Density-matrix conditions for an open chain of 9 sites in the Hubbard model

The nine sites have one orbital each, and the eight bonds are 1–2–…–9. The Hamiltonian is H = −t Σ hᵢⱼ + Σ εᵢnᵢ + U Σ nᵢ↑nᵢ↓, where hᵢⱼ = Σσ (c†ᵢσ cⱼσ + h.c.) hops along a bond. Here t = 1 and U = 4, so energies are in units of t. The site energy εᵢ is 1 on sites 3 and 7, and 0 elsewhere.

We bound E₀, the lowest energy of this finite lattice model with nine electrons and any spin, by minimizing ⟨H⟩ under conditions that every two-electron density matrix obeys. The dual solutions are verified in interval arithmetic.

Bounds are rounded outwards (lower ones down, upper ones up, after a tiny safety margin that can shift even round values). Gaps, gains and their percentages come from the printed numbers.

The one-electron levels are −1.714, −1.356, −1.141, −0.477, 0.371, 0.738, 1.216, 2.095 and 2.268, so nine free electrons leave an open shell, with one in the orbital at 0.371. The best determinant found gives E₀ ≤ −1.856 and a Lanczos vector of spin 1/2 over 15,876 determinants gives E₀ ≤ −2.823, a correlation energy of 0.967.

Averaged over spin rotations and the symmetry (1↔9, 2↔8, 3↔7, 4↔6), the one- and two-electron density matrices have 906 distinct entries, which fix ⟨H⟩ and are tied by ⟨Σnᵢ⟩ = 9 and ⟨c†c(Σnᵢ − 9)⟩ = 0. Condition D asks for ⟨A†A⟩ ≥ 0 for every combination A of products cc, which gives blocks of 45 singlet and 36 triplet pairs. Alone, it lets all 36 electron pairs take the ground state of two electrons with the one-body terms divided by 8. That energy is at least −0.3852 for a singlet and −0.3837 for a triplet, so E₀ ≥ 36×(−0.3852) = −13.8672. This puts 7.15 electrons in one orbital.

Q does the same for c†c†, and G for c†c less a constant, with 81 charge and 81 spin operators. T1 and T2 ask for ⟨A†A + AA†⟩ ≥ 0 with A made of ccc or of c†cc, in which three-electron terms cancel. Here their terms lie on at most two sites or on one of the 7 connected triples. Symmetry splits the blocks further.

conditions | largest block | seconds | E₀ ≥ | gap/correlation energy
DQ | 25 | 0.8 | −5.067 | 232%
DG | 41 | 1.2 | −3.252 | 44%
DQG | 41 | 1.8 | −3.184 | 37%
DQG + T1 | 43 | 1.9 | −3.067 | 25%
DQG + T2 terms within a bond | 41 | 1.1 | −3.184 | 37%
DQG + T2 terms on any two sites | 113 | 2.0 | −2.979 | 16%
DQG + T1 + T2 | 134 | 4.1 | −2.935 | 12%
DQG at Sᶻ = ½, without the spin average | 81 | 19 | −3.094 | 28%

The optima found violate the missing conditions by these lowest eigenvalues, for A with a unit vector of coefficients over distinct products of spin orbitals.

optimum | Q (singlet, triplet) | G (charge, spin) | T1 (spin ½, 3/2) | T2 (spin ½, 3/2)
D | −3.1, −3.1 | −8.6, −25 | −2.2, −1.4 | −10, −9.7
DQ | imposed | −0.52, −0.52 | −0.11, −0.064 | −0.57, −0.55
DG | −0.050, −0.020 | imposed | −0.035, −0.019 | −0.045, −0.041
DQG | imposed | imposed | −0.019, −0.016 | −0.041, −0.040
DQG + T1 | imposed | imposed | imposed | −0.026, −0.040

A most violated T2 operator at the DQG optimum has 27%, 68% and 5% of its weight on one, two and three sites. Of the 0.249 that T1 and T2 gain together, T1 alone brings 47% and T2 within bonds 0%. Taking one block out of DQG lowers its unrounded bound by 0.269 for G's spin block, 0.103 for G's charge block, 0.070 for D's singlets and 0.057 for Q's singlets, and by under 0.001 for Q's triplets or D's triplets. Some of the uncertified optimal moments compare with the symmetry-averaged trial state's as follows.

moment | DQ | DQG | all five | trial state
⟨n₁⟩ | 1.010 | 1.013 | 1.011 | 1.010
⟨n₂⟩ | 1.014 | 1.025 | 1.026 | 1.023
⟨n₃⟩ | 0.943 | 0.915 | 0.913 | 0.917
⟨n₄⟩ | 1.026 | 1.037 | 1.041 | 1.041
⟨n₅⟩ | 1.014 | 1.020 | 1.018 | 1.018
⟨n₁↑n₁↓⟩ | 0.053 | 0.070 | 0.074 | 0.074
⟨n₂↑n₂↓⟩ | 0.065 | 0.110 | 0.116 | 0.114
⟨n₃↑n₃↓⟩ | 0.027 | 0.053 | 0.060 | 0.063
⟨n₄↑n₄↓⟩ | 0.075 | 0.117 | 0.124 | 0.126
⟨n₅↑n₅↓⟩ | 0.060 | 0.100 | 0.105 | 0.107
⟨h₁₂⟩ | 1.450 | 1.177 | 1.200 | 1.225
⟨h₂₃⟩ | 0.826 | 0.902 | 0.863 | 0.823
⟨h₃₄⟩ | 1.183 | 1.051 | 1.060 | 1.067
⟨h₄₅⟩ | 1.021 | 0.976 | 0.964 | 0.939
⟨S₁·S₂⟩ | −1.135 | −0.489 | −0.474 | −0.492
⟨S₂·S₃⟩ | −0.458 | −0.277 | −0.251 | −0.226
⟨S₃·S₄⟩ | −0.804 | −0.368 | −0.355 | −0.359
⟨S₄·S₅⟩ | −0.635 | −0.331 | −0.307 | −0.295
natural occupation 4 | 1.815 | 1.602 | 1.603 | 1.589
natural occupation 5 | 1.000 | 0.997 | 0.991 | 1.000
natural occupation 6 | 0.185 | 0.405 | 0.410 | 0.418

As U varies, the first three rungs give these lower bounds.

U | best determinant | trial spin | E₀ ≤ | DQ | DG | DQG | last gap/correlation energy
−4 | −19.999 | 1/2 | −20.745 | −142.001 | −22.137 | −21.929 | 159%
1 | −6.736 | 1/2 | −6.891 | −7.366 | −6.957 | −6.938 | 30%
2 | −4.604 | 1/2 | −5.166 | −6.355 | −5.371 | −5.325 | 28%
4 | −1.856 | 1/2 | −2.823 | −5.067 | −3.252 | −3.184 | 37%
8 | 0.014 | 1/2 | −0.726 | −3.615 | −1.203 | −1.155 | 58%
16 | 1.002 | 1/2 | 0.585 | −2.133 | 0.245 | 0.262 | 77%